Casimir bounds for a Heisenberg magnet on the infinite Lieb lattice

Site i has spin sᵢ and spin vector Sᵢ (ħ = 1), for which its name also stands. Letters name the sites of a cell, subscripts give the cell's coordinates, and H is the sum of h over all translations. Enclose the ground-state energy per cell, e₀, for
  (a) h = a₀₀·b₀₀ + a₀₀·c₀₀ + a₁₀·b₀₀ + a₀₁·c₀₀, with all spins 5/2
  (b) h = 3a₀₀·b₀₀ + 3a₀₀·c₀₀ − a₁₀·b₀₀ − a₀₁·c₀₀, with spin 1/2 on site a; 1 on sites b and c
  (c) h = 2a₀₀·b₀₀ + 2a₀₀·c₀₀ + 3a₁₀·b₀₀ + 3a₀₁·c₀₀, with all spins 1/2

Bounds are rounded outwards (lower ones down, upper ones up). Percentages come from the rounded numbers as printed.

(a) Giving each term its own lowest eigenvalue, e₀ ≥ −35. Larger blocks can do better, and the addition of angular momenta solves some of them. Translates of a term count as the same term.

If the spins of two groups of sites add up to p ≥ q, the scalar product of their spin vectors is at least −q(p + 1). Allowing stars (a site with some of its neighbours), write h as the sum of the left sides in
  a₁₁·(c₁₀ + b₀₁ + b₁₁ + c₁₁) ≥ −(5/2)·11 = −55/2
So e₀ ≥ −55/2 = −27.5.

For an upper bound, take the state, repeated under the translations (x, y) with x even, with
  a₁₀ and b₀₀ + b₁₀ + c₁₀ (spin 15/2) coupled to spin 5 down, with scalar product −85/4 and ⟨b₀₀ᶻ⟩ = ⟨b₁₀ᶻ⟩ = ⟨c₁₀ᶻ⟩ = −85/36, ⟨a₁₀ᶻ⟩ = 25/12
  a₀₀ᶻ = 5/2, c₀₀ᶻ = −5/2
In a group of sites at its largest spin p, Sᵢ acts as sᵢ/p times the group's spin, and an inner bond gives sᵢsⱼ. The moments follow from a rule: if spins p and q are coupled to total spin S with Sᶻ = S, the first has the mean z component [S(S+1) + p(p+1) − q(q+1)]/(2S + 2). A bond between separate factors of the state gives ⟨Sᵢᶻ⟩⟨Sⱼᶻ⟩. Two cells give e₀ ≤ [(5/2)·(−85/36) + (5/2)·(−5/2) − 85/12 + (−5/2)·(5/2) − 85/12 − 85/12 + (−85/36)·(5/2) + (−85/36)·(25/12)]/2 ≤ −25.2372.

Hence −27.5 ≤ e₀ ≤ −25.2372, a gap of 9.0% of the trial energy's depth below the spectrum's mean (at 0).

(b) Term by term, e₀ ≥ −7.

Allowing stars, write h as the sum of the left sides in
  −a₁₀·b₀₀ ≥ −1/2
  −a₀₁·c₀₀ ≥ −1/2
  3a₀₀·(b₀₀ + c₀₀) ≥ −3·(1/2)·3 = −9/2
So e₀ ≥ −11/2 = −5.5.

For an upper bound, take the state, repeated under the translations (x, y) with x + y even, with
  b₀₁ + c₀₁ (spin 2) and a₀₁ coupled to spin 3/2 up, with scalar product −3/2 and ⟨a₀₁ᶻ⟩ = −3/10, ⟨b₀₁ᶻ⟩ = ⟨c₀₁ᶻ⟩ = 9/10
  b₁₁ + c₁₁ (spin 2) and a₁₁ coupled to spin 3/2 down, with scalar product −3/2 and ⟨a₁₁ᶻ⟩ = 3/10, ⟨b₁₁ᶻ⟩ = ⟨c₁₁ᶻ⟩ = −9/10
Two cells give e₀ ≤ [3·(−3/4) + 3·(−3/4) − (−9/10)·(−3/10) − (−9/10)·(−3/10) + 3·(−3/4) + 3·(−3/4) − (9/10)·(3/10) − (9/10)·(3/10)]/2 = −5.04.

Hence −5.5 ≤ e₀ ≤ −5.04, a gap of 9.1% of the trial energy's depth below the spectrum's mean (at 0).

(c) Term by term, e₀ ≥ −15/2.

Allowing stars, write h as the sum of the left sides in
  a₁₁·(c₁₀ + b₀₁) ≥ −(1/2)·2 = −1
  2a₁₁·(c₁₀ + b₀₁ + b₁₁ + c₁₁) ≥ −2·(1/2)·3 = −3
The shared terms add up: 1 + 2 = 3 for a₀₁·c₀₀, a₁₀·b₀₀. So e₀ ≥ −4.

For an upper bound, take the state, repeated in every cell, with
  c₁₀ + b₀₁ (spin 1) and a₁₁ coupled to spin 1/2 up, with scalar product −1 and ⟨c₁₀ᶻ⟩ = ⟨b₀₁ᶻ⟩ = 1/3, ⟨a₁₁ᶻ⟩ = −1/6
This gives ⟨h⟩ = 2·(−1/6)·(1/3) + 2·(−1/6)·(1/3) + 3·(−1/2) + 3·(−1/2) = −29/9 ≤ −3.2222.

Hence −4 ≤ e₀ ≤ −3.2222, a gap of 24% of the trial energy's depth below the spectrum's mean (at 0).